Bounding an observable with 2-RDM conditions: the π electrons of the radical [CH2]C(=N)C=C with its N–C2–C4–C5 dihedral at 180°

The radical C₄H₆N (SMILES [CH2]C(=N)C=C, with its heavy atoms numbered from the left), turned about its C2–C4 bond so that the dihedral N–C2–C4–C5 is 180° (from 0°). Bond lengths in Å: C2–N 1.31; C4–C5 1.32. We keep 5 electrons in 5 atom-centred combinations of ROHF/6-31G orbitals of the doublet, and freeze the other 32. They are 1 = p(C1), 2 = p(C2), 3 = p(N), 4 = p(C4), 5 = p(C5).

H = Σ h_pq E_pq + ½ Σ (pq|rs)(E_pq E_rs − δ_qr E_ps), where E_pq = a_p†a_q + b_p†b_q, and a and b annihilate up and down electrons. Our bounds are for this finite model, defined by these rounded integrals, with h_pq = h_qp, (pq|rs) = (qp|rs) = (rs|pq) and all others zero. All energies are in millihartree.
h11 = −1265, h22 = −1530, h33 = −1395, h44 = −1384, h55 = −1198, h12 = −129, h13 = 9, h14 = 7, h15 = −9, h23 = −137, h24 = −111, h25 = 7, h34 = 6, h35 = −1, h45 = −141
(11|11) = 582, (11|22) = 318, (11|33) = 207, (11|44) = 199, (11|55) = 175, (22|22) = 651, (22|33) = 347, (22|44) = 314, (22|55) = 202, (33|33) = 699, (33|44) = 210, (33|55) = 142, (44|44) = 629, (44|55) = 332, (55|55) = 606
(12|12) = 4, (13|13) = 1, (23|23) = 6, (24|24) = 3, (45|45) = 6
(11|12) = −4, (11|13) = 6, (11|14) = 1, (11|15) = −1, (11|23) = −5, (11|24) = −2, (11|25) = 1, (22|12) = −7, (22|13) = 3, (22|23) = −14, (22|24) = −7, (22|25) = 1, (22|34) = 1, (22|45) = −4, (33|12) = −6, (33|13) = 10, (33|14) = −1, (33|23) = −13, (33|24) = −3, (33|25) = −1, (33|34) = 3, (33|35) = 5, (33|45) = −2, (44|12) = −3, (44|14) = 2, (44|23) = −4, (44|24) = −5, (44|25) = 1, (44|34) = 2, (44|45) = −14, (55|12) = 1, (55|14) = 2, (55|15) = −2, (55|23) = −3, (55|24) = −2, (55|25) = 2, (55|34) = −1, (55|35) = 4, (55|45) = −12
(13|23) = −1

We want two-sided bounds on A = E52, the bond order between p(C2) and p(C5), in the lowest doublet. Which conditions matter for it? The variational 2-RDM (two-electron reduced density matrix) lower bound, or bootstrap, is a semidefinite program. Its unknowns are the one- and two-body moments (expectation values), and it minimizes ⟨H⟩ under conditions that the true state meets. The moments that it finds, the minimizer, need not be those of any state. They can be taken real, and averaged over spin rotations. For an open shell, averaging over rotations makes the program smaller but the bound weaker. We start with the sum rules ⟨N⟩ = 5, ⟨E_pq N⟩ = 5⟨E_pq⟩ and ⟨S²⟩ = ¾, and with ⟨O†O⟩ ≥ 0 for every O that removes two electrons (the P condition), adds two (Q) or moves one (G). To bound A, we minimize ⟨A⟩ or ⟨−A⟩ instead, with the ceiling ⟨H⟩ ≤ −4829.16, which is just above the energy of the trial state. At each step we try further conditions, going on to larger ones, up to a limit, if none gains much. We shortlist them by their results, and from that list keep the cheapest that narrows the range at least half as much as the best. Tables also give the gain in the energy bound.

For orbital 1, say, α1 = a1†a1, β1 = b1†b1, α1′ = 1 − α1, n1 = E11, m1 = 2 − n1, q1 = n1 − 1, S1 is its spin, and s1 projects on single occupation. A configuration lists the number of electrons in each orbital. We compare with a trial state, here the lowest doublet eigenvector, at −4829.166. Its main configurations, with their weights rounded down, are 11111 41.7%, 10211 9.3%, 11102 9.1%, 11120 8.3%, 12011 4.5%, 02111 4.4%. Numbers are computed in floating point unless they are called proved. Proved bounds are rounded outwards. Unproved energies and gains can be off by 1 in their last digit, as we round them so that they add up. Working uses the printed numbers, an expectation value given without working uses the unrounded moments, and a 0 may be a small number rounded.

The trial state has ⟨A⟩ = 0.0271. Adding λA to H, made Hermitian, would change its energy by λ⟨A⟩ − ½χλ² to second order, with χ = 0.803 per hartree. So actual states with a small extra energy g can shift ⟨A⟩ by about √(2χg). P, Q and G bound the energy by −4835.524, which is g = 6.364 below the ceiling, and that suggests a range of ±0.1011. Diagonalizing H + λA for all λ shows that actual doublet states within that g shift it by −0.1021 and +0.1012 at most.

Step 1. The range is −0.0763 to 0.1305, a width of 0.2068. We always look at the end that is further from the trial state's value. Here that is the upper end, the minimizer of ⟨−A⟩. We show a few of the moments, rounded, in units of 10⁻⁴. We mostly pick ones that differ a lot from the trial state's, or that A or a test below depends on.
moment | meaning | trial state | minimizer
q4 | excess electrons in p(C4) | −188 | −538
q2q4 | excess electrons in p(C2) times excess electrons in p(C4) | −417 | −534
S1·S5 | spin correlation of p(C1) and p(C5) | −336 | −99
S2·S4 | spin correlation of p(C2) and p(C4) | −470 | −652
E42 | an electron from p(C2) to p(C4) | 2539 | 2692
E43 | an electron from p(N) to p(C4) | −142 | −804
E52 | an electron from p(C2) to p(C5) | 271 | 1305
Against the trial state, the minimizer changes the terms of H that move no electrons by −4.93. Among the others, it saves most on moving an electron from p(C2) to p(C4) (−3.86), then an electron from p(N) to p(C4) (−1.16).

In the first two steps we search separately for broken equations ⟨[H, E_pq]⟩ = 0, and may reserve a numbered test for one of them, even if other kinds of test promise more. To find the other numbered tests, we scan thousands of simple inequalities at the minimizer, and pick a few that it breaks, favouring short ones with a large estimated gain.

(1) An eigenstate's energy doesn't change to first order when p(C2) is rotated into p(C4), so ⟨[H, E42]⟩ = 0. We write out the commutator's largest terms, with the moments as plain numbers, and add the others last.
⟨[H, E42]⟩ = ⟨−311 E42 + 331 E42m2 + 309 E42n4 − 161 E52 + 172 E43 − 137 E42q3 − 9 E54 + …⟩ = −311(0.2692) + 331(0.1365) + 309(0.1142) − 161(0.1305) + 172(−0.0804) − 137(0.0603) − 9(0.8626) + 0.27 ≈ −53.85, which is impossible.

(2) An odd number of electrons in p(C2), p(C4) and p(C5) leaves a net spin. With Y = q2 + q4 + q5 and T = S2 + S4 + S5, Y + 2Tz is odd, so its square is at least 1, and averaging over rotations gives 3Y² + 4T² ≥ 3.
⟨Y²⟩ = ⟨3 − s2 − s4 − s5 + 2 q2q4 + 2 q2q5 + 2 q4q5⟩ = 30000 − 6592 − 6837 − 7056 + 2(−534) + 2(133) + 2(−2656) = 3401
⟨T²⟩ = ⟨¾ s2 + ¾ s4 + ¾ s5 + 2 S2·S4 + 2 S2·S5 + 2 S4·S5⟩ = ¾(6592) + ¾(6837) + ¾(7056) + 2(−652) + 2(186) + 2(−4810) ≈ 4812
⟨3Y² + 4T² − 3⟩ = 3(3401) + 4(4812) − 30000 = −549, which is impossible. The trial state gives 190.

Erdahl's T2 condition is ⟨O†O + OO†⟩ ≥ 0 for any sum O of products of a creator followed by two annihilators. The three-body terms cancel.
(3) This tests the amplitude for moving an electron from p(C2) to p(C5) with the T2 operators u = E14a5, v = E15a4 and w = E14a2, writing (u,v) for ⟨u†v + vu†⟩.
(u,u) = ⟨½ − ½ q1q4 − ½ q1q5 + ½ q4q5 − 2 S1·S4⟩ = 3083
(v,v) = ⟨½ − ½ q1q4 − ½ q1q5 + ½ q4q5 − 2 S1·S5⟩ = 3918
(w,w) = ⟨½ − ½ q1q2 − ½ q1q4 + ½ q2q4 − 2 S1·S4⟩ = 4599
(u,v) = ⟨−¼ + ¼ q1q4 + ¼ q1q5 − ¼ q4q5 + S1·S4 + S1·S5 − S4·S5⟩ = 3170
(u,w) = ⟨−½ E52q1 + ½ E52q4⟩ = −611
(v,w) = ⟨−½ E12E51 + ½ E42E54⟩ = 1503
For O = 2u − 2v + w, (O,O) = 4(3083) + 4(3918) + 4599 − 8(3170) + 4(−611) − 4(1503) = −1213, which is impossible. The trial state gives 2517.

T1 is like T2, but for products of three annihilators. Braces limit O to some orbitals. Three sets in braces give the orbitals for each of O's three factors. We can ask that a few orbitals have a positive reduced density matrix, with only the electron numbers and spins that the other orbitals can complete. Its higher moments are new unknowns, shared with any other condition on those orbitals. A triangle inequality says that the probabilities of an occupation pattern on three spin orbitals and of its opposite have a nonnegative sum. The Brillouin conditions are ⟨[H, E_pq]⟩ = 0, which holds in any eigenstate.
A condition's cost is its number of Lagrange multipliers: one for an equation or inequality, and r(r + 1)/2 for each spin block with r rows, which makes 1000 for P, Q and G.
To search for good orbitals for a type of condition, we estimate the gains of many choices for the end that we look at, solve with up to three of the most promising, and list the best for that end. Other candidates may just take the orbitals of a numbered test. In all we solve with 17 conditions, and list 10.
condition | cost | energy gain | least ⟨A⟩ | greatest ⟨A⟩ | width
(1) alone | 1 | 0.000 | −0.0375 | 0.0899 | 0.1274
(2) alone | 1 | 0.131 | −0.0761 | 0.1291 | 0.2052
Brillouin conditions | 10 | 0.000 | −0.0165 | 0.0662 | 0.0827
T1 on {3,4,5} | 37 | 0.955 | −0.0690 | 0.1240 | 0.1930
T2 on {1,2} | 39 | 0.000 | −0.0763 | 0.1305 | 0.2068
density matrix of {1,2,3} | 103 | 1.753 | −0.0580 | 0.1160 | 0.1740
density matrix of {2,4,5} | 103 | 0.483 | −0.0703 | 0.1260 | 0.1963
(3) for every choice of orbitals | 120 | 0.288 | −0.0757 | 0.1301 | 0.2058
T2 on {1,3,4,5}†{5}{3,4} | 172 | 0.906 | −0.0714 | 0.1275 | 0.1989
all triangle inequalities | 240 | 0.131 | −0.0761 | 0.1291 | 0.2052
The Brillouin conditions close 0% of the energy gap, but 60% of the range. We keep (1) alone.

Step 2. We look at the lower end, the minimizer of ⟨A⟩.
moment | meaning | trial state | minimizer
q2 | excess electrons in p(C2) | −558 | 144
S1·S5 | spin correlation of p(C1) and p(C5) | −336 | −32
E21 | an electron from p(C1) to p(C2) | 5167 | 5541
E52 | an electron from p(C2) to p(C5) | 271 | −375
E21E32 | electrons from p(C1) to p(C2) and from p(C2) to p(N) | 2977 | 3644

(4) An eigenstate's energy doesn't change to first order when p(N) is rotated into p(C5), so ⟨[H, E53]⟩ = 0.
⟨[H, E53]⟩ = ⟨−415 E53 + 464 E53n5 + 557 E53m3 − 12 E54 + 12 E32 + 173 E52 − 5 s3 + …⟩ = −415(−0.1791) + 464(−0.1116) + 557(−0.0707) − 12(0.8488) + 12(0.671) + 173(−0.0375) − 5(0.7825) + 5.74 ≈ −23.63, which is impossible.

(5) This tests the amplitude for moving an electron from p(C1) to p(N) with the T2 operators u = b3†a1a2, v = b3†a2a3 and w = b3†a2a4.
(u,u) = ⟨α1α2β3′ + α1′α2′β3⟩ = ⟨¼ + ¼ q1q2 − ¼ q1q3 − ¼ q2q3 + ⅓ S1·S2 + ⅓ S1·S3 + ⅓ S2·S3⟩ = 1044
(v,v) = ⟨α2α3β3′ + α2′α3′β3⟩ = ⟨½ s3 + ⅔ S2·S3⟩ = 1573
(w,w) = ⟨α2β3′α4 + α2′β3α4′⟩ = ⟨¼ − ¼ q2q3 + ¼ q2q4 − ¼ q3q4 + ⅓ S2·S3 + ⅓ S2·S4 + ⅓ S3·S4⟩ = 1546
(u,v) = ⟨−a3†a1α2 + a3†a1β3⟩ = ⟨−⅙ E31 + ½ E31n3 − ⅙ E31q2 + ⅙ E21E32⟩ = 1185
(u,w) = ⟨−a4†a1α2 + a4†a1β3⟩ = ⟨⅙ E41 − ⅙ E41q2 + ⅓ E41q3 + ⅙ E21E42 + ⅙ E31E43⟩ = 316
(v,w) = ⟨a4†a3α2 − a4†a3β3⟩ = ⟨−⅓ E43 + ½ E43m3 + ⅙ E43q2 − ⅙ E23E42⟩ = −493
For O = 7u − 6v − 3w, (O,O) = 49(1044) + 36(1573) + 9(1546) − 84(1185) − 42(316) + 36(−493) = −8862, which is impossible. The trial state gives 13212.

Doublet or quartet limits O to that spin. The stability condition is ⟨[O†, [H, O]]⟩ ≥ 0 for every combination O of the E_pq, which keeps N and S and so can't lower the energy.
We solve with 15 conditions, and list 9.
condition | cost | energy gain | least ⟨A⟩ | greatest ⟨A⟩ | width
(5) alone | 1 | 0.145 | −0.0355 | 0.0898 | 0.1253
(4) alone | 1 | 0.000 | −0.0316 | 0.0826 | 0.1142
(5) with any coefficients | 6 | 0.200 | −0.0355 | 0.0896 | 0.1251
Brillouin conditions | 10 | 0.000 | −0.0165 | 0.0662 | 0.0827
quartet T2 on {2,4,5} | 45 | 0.069 | −0.0344 | 0.0886 | 0.1230
T1 on {1,2,3,4} | 220 | 3.395 | −0.0162 | 0.0699 | 0.0861
doublet T1 on {1,3}{2,5}{1,2,3,4} | 253 | 3.653 | −0.0140 | 0.0679 | 0.0819
T2 on {1,2,3}†{1,2}{1,3} | 276 | 0.201 | −0.0353 | 0.0891 | 0.1244
stability condition | 325 | 0.000 | −0.0375 | 0.0899 | 0.1274
We keep the Brillouin conditions.

Step 3. We look at the lower end, the minimizer of ⟨A⟩.
moment | meaning | trial state | minimizer
q1q4 | excess electrons in p(C1) times excess electrons in p(C4) | 40 | 135
S1·S2 | spin correlation of p(C1) and p(C2) | −2241 | −2706
S1·S5 | spin correlation of p(C1) and p(C5) | −336 | 8
E21 | an electron from p(C1) to p(C2) | 5167 | 5383
E52 | an electron from p(C2) to p(C5) | 271 | −165

(6) This tests the amplitude for moving an electron from p(C2) to p(C5) with the T2 operators u = E14a5, v = E15a4 and w = E12a4.
(u,u) = ⟨½ − ½ q1q4 − ½ q1q5 + ½ q4q5 − 2 S1·S4⟩ = 3355
(v,v) = ⟨½ − ½ q1q4 − ½ q1q5 + ½ q4q5 − 2 S1·S5⟩ = 3765
(w,w) = ⟨½ − ½ q1q2 − ½ q1q4 + ½ q2q4 − 2 S1·S2⟩ = 10634
(u,v) = ⟨−¼ + ¼ q1q4 + ¼ q1q5 − ¼ q4q5 + S1·S4 + S1·S5 − S4·S5⟩ = 3244
(u,w) = ⟨−½ E12E51 + ½ E42E54⟩ = 1613
(v,w) = ⟨½ E52 + ½ E52q4 + E12E51⟩ = −1555
For O = 3u − 3v − w, (O,O) = 9(3355) + 9(3765) + 10634 − 18(3244) − 6(1613) + 6(−1555) = −2686, which is impossible. The trial state gives 5581.

We solve with 13 conditions, and list 6.
condition | cost | energy gain | least ⟨A⟩ | greatest ⟨A⟩ | width
T2 on {1}†{4}{2,5} | 13 | 0.468 | −0.0161 | 0.0657 | 0.0818
T1 on {1,4,5} | 37 | 0.716 | −0.0149 | 0.0649 | 0.0798
(6) for every choice of orbitals | 120 | 0.093 | −0.0164 | 0.0662 | 0.0826
quartet T2 on {1,2,3,4} | 300 | 2.293 | −0.0057 | 0.0571 | 0.0628
T2 on {1,2,3} | 423 | 0.620 | −0.0138 | 0.0644 | 0.0782
doublet T2 on {4,5}†{1,3,5}{1,3,4,5} | 465 | 0.573 | −0.0143 | 0.0642 | 0.0785
We keep quartet T2 on {1,2,3,4}.

Step 4. We look at the lower end, the minimizer of ⟨A⟩.
moment | meaning | trial state | minimizer
S1·S2 | spin correlation of p(C1) and p(C2) | −2241 | −2474
S1·S4 | spin correlation of p(C1) and p(C4) | 209 | 343
E21 | an electron from p(C1) to p(C2) | 5167 | 5232
E42 | an electron from p(C2) to p(C4) | 2539 | 2576
E52 | an electron from p(C2) to p(C5) | 271 | −57

T2′ extends T2 by letting each of its two squares add its own single annihilators, on any of the same orbitals, to O.
We solve with 20 conditions, and list 8.
condition | cost | energy gain | least ⟨A⟩ | greatest ⟨A⟩ | width
T2 on {1,2} | 39 | 0.000 | −0.0057 | 0.0571 | 0.0628
quartet T1 | 55 | 0.271 | −0.0042 | 0.0559 | 0.0601
density matrix of {2,4,5} | 103 | 0.582 | −0.0009 | 0.0548 | 0.0557
T2 on {2,4,5} | 423 | 0.251 | −0.0037 | 0.0568 | 0.0605
T2 on {2,3,4,5}†{2,5}{4,5} | 484 | 0.315 | −0.0035 | 0.0561 | 0.0596
T2′ on {2,4,5} | 606 | 0.410 | −0.0030 | 0.0561 | 0.0591
all of T1 | 875 | 3.094 | 0.0158 | 0.0378 | 0.0220
T2 on {2,4,5}†{1,2,4}{1,3,5} | 1626 | 0.402 | −0.0010 | 0.0534 | 0.0544
We keep all of T1.

Step 5. We look at the lower end, the minimizer of ⟨A⟩.
moment | meaning | trial state | minimizer
S1·S2 | spin correlation of p(C1) and p(C2) | −2241 | −2378
S2·S4 | spin correlation of p(C2) and p(C4) | −470 | −546
E21 | an electron from p(C1) to p(C2) | 5167 | 5196
E42 | an electron from p(C2) to p(C4) | 2539 | 2563
E52 | an electron from p(C2) to p(C5) | 271 | 158

We solve with 14 conditions, and list 7.
condition | cost | energy gain | least ⟨A⟩ | greatest ⟨A⟩ | width
T2 on {1,2} | 39 | 0.000 | 0.0158 | 0.0378 | 0.0220
T1 on {1,2,3,4} | 220 | 0.000 | 0.0158 | 0.0378 | 0.0220
density matrices of {1,2,3}, {1,2,4} and {1,2,5} | 309 | 0.002 | 0.0159 | 0.0377 | 0.0218
density matrices of {1,2,3}, {1,2,4}, {1,2,5} and {1,3,4} | 412 | 0.003 | 0.0159 | 0.0377 | 0.0218
density matrix of {1,2,3,4} | 750 | 0.783 | 0.0218 | 0.0321 | 0.0103
T2′ on {1,2,3,4}†{1,2,3}{2,3,4} | 2380 | 0.470 | 0.0184 | 0.0350 | 0.0166
T2 on {1,2,3,4,5}†{2,3,5}{1,2,3,4,5} | 6600 | 0.209 | 0.0172 | 0.0365 | 0.0193
We keep the density matrix of {1,2,3,4}.

For comparison, we add whole conditions to P, Q and G in place of ours.
condition | cost | energy gap | width | width with the Brillouin conditions too
all of T1 | 875 | 0.986 | 0.0791 | 0.0226
all of T2′ | 10455 | 0.101 | 0.0262 | 0.0071

For the member of the multiplet with Sz = S, which S₊ annihilates, instead of the average over rotations, P, Q and G alone would cost 2795 and leave an energy gap of 1.818.

For the conditions that we kept, the Lagrange multipliers write A and −A as constants plus terms with nonnegative expectation values (sum-of-squares certificates, too long to print). Rounding them and the trial state, checking in exact arithmetic and rounding the result outwards proves 0.0218 ≤ ⟨A⟩ ≤ 0.0321.